¹³C in the p3/2–p1/2 shell model with a quadrupole force, spin 5/2

¹³C is modelled as four protons and five neutrons outside an inert ⁴He core, in the finite basis of the orbits 0p3/2 and 0p1/2 at ε = 0 and 3 MeV. They interact only through the force −0.7 MeV·(r₁r₂/b²)² P₂(cos θ₁₂) between distinct nucleons, for oscillator orbitals of length b. Bound E, the lowest of the 5 levels with spin I = 5/2.

After allowing for any numerical error, bounds are rounded outwards (lower ones down, upper ones up). Gaps come from the printed numbers.

Diagonal elements of the interaction V, in MeV:
p3/2–p3/2, J = 0…3: −0.88, −0.17, 0.53, −0.17
p3/2–p1/2, J = 1, 2: −0.88, −0.17 (T = 0) and 0.88, 0.17 (T = 1)
p1/2–p1/2, J = 0, 1: 0, 0
Between J = 0 pairs in p3/2, p1/2, V ≈ [−0.88, −1.24; −1.24, 0].

Average over all determinants of protons (p3/2)⁴, neutrons (p3/2)⁴ (p1/2)¹. Pair counts times means of the unrounded V, isospin 0 then 1, are 10·(−0.1750) + 18·0.2917 for p3/2–p3/2 and 2·(−0.4375) + 6·0.4375 for p3/2–p1/2. With Σε = 3, this centroid, taken without regard to spin, is 8.25.

H is the sum over 36 pairs of V + (ε₁ + ε₂)/8, whose lowest eigenvalues, with their (J, T), are at least −1.543 (0, 1), −1.516 (1, 0), −0.176 (3, 0) and 0.042 (2, 1). So E ≥ 36·(−1.543) ≥ −55.55. By Sasaki's bound one pair state holds at most (9 − 1)/2 = 4 pairs, so filling the multiplets gives E ≥ 12·(−1.543) + 12·(−1.516) + 12·(−0.176) ≥ −38.82.

Minimizing ⟨H⟩ over two-body density matrices that obey necessary conditions gives a lower bound. Coupled to good angular momentum, the matrix has 15 entries, with ⟨I²⟩ = 35/4 (which fixes the spin only on average) and ⟨T²⟩ ≥ 3/4. D, Q and G require ⟨O†O⟩ ≥ 0 for O = aa, a†a† and a†a, and T1 and T2 require ⟨O†O + OO†⟩ ≥ 0 for a†a†a† and a†a†a, in blocks labelled by the rank and isospin of O. Where a row's optimum clearly violates a block not yet imposed, one is named.
conditions | blocks, largest size | E ≥ | gap | violated eigenvalue | time
D | 6, 3 | −23.34 | 1978% | G(1, 0): −3.2 | 20 ms
DQ | 12, 3 | 10.83 | 26% | G(1, 0): −0.22 | 20 ms
DG | 14, 4 | 8.35 | 167% | Q(0, 1): −0.20 | 20 ms
DQG | 20, 4 | 10.96 | 18% | T2(1/2, 1/2): −0.053 | 30 ms
+T1 | 27, 5 | 10.96 | 18% | T2(1/2, 1/2): −0.053 | 40 ms
+T2 | 36, 17 | 11.02 | 15% | – | 60 ms
From above, diagonalization (7 states, 20 ms) gives 11.28. So 11.02 ≤ E ≤ 11.28 MeV, with the lower bound from the +T2 row, whose own certificate isn't printed. Gaps to that upper bound are shares of 1.75 MeV, the depth of V's lowest eigenvalue.

In the trial state, the DQG certificate's squares make up its gap of 0.32 MeV (G 73%, Q 27%). Of its 8 G blocks, this matters most. Listed, from unrounded values, are the lowest eigenvalue at the DQ optimum, the MeV lost if the block is dropped, its squares' value in the trial state, and the main transitions in its leading square.
block | eigenvalue | loss | value | transitions
(0, 1) | −0.12 | 0.091 | 0.23 | 93% p3/2→p3/2, 7% p1/2→p1/2

The orbits' occupations (uncertified), and the number of pairs in the fullest J = 0 isotriplet:
optimum | p3/2 | p1/2 | pairs
DQ | 6.63 | 2.37 | 2.47
DQG | 6.82 | 2.18 | 2.19
+T1 | 6.82 | 2.18 | 2.19
+T2 | 6.81 | 2.19 | 2.19
diagonalization | 6.96 | 2.04 | 2.22

The lowest level of each of these spins, with the same H, has these two lower bounds and upper bound:
I | DQG | +T2 | E ≤
1/2 | 7.56 | 7.61 | 7.68
3/2 | 8.78 | 8.84 | 9.81
5/2 | 10.96 | 11.02 | 11.28
7/2 | 14.08 | 14.09 | 14.11
Above the I = 1/2 level, I = 3/2 lies at 1.16 to 2.20, I = 5/2 lies at 3.34 to 3.67 and I = 7/2 lies at 6.41 to 6.50 MeV. A mixture of the I = 1/2 and 7/2 trial states has the same ⟨I²⟩ as I = 5/2 and an energy of at most 11.11, so no further positivity condition could lift that spin's bound above that energy.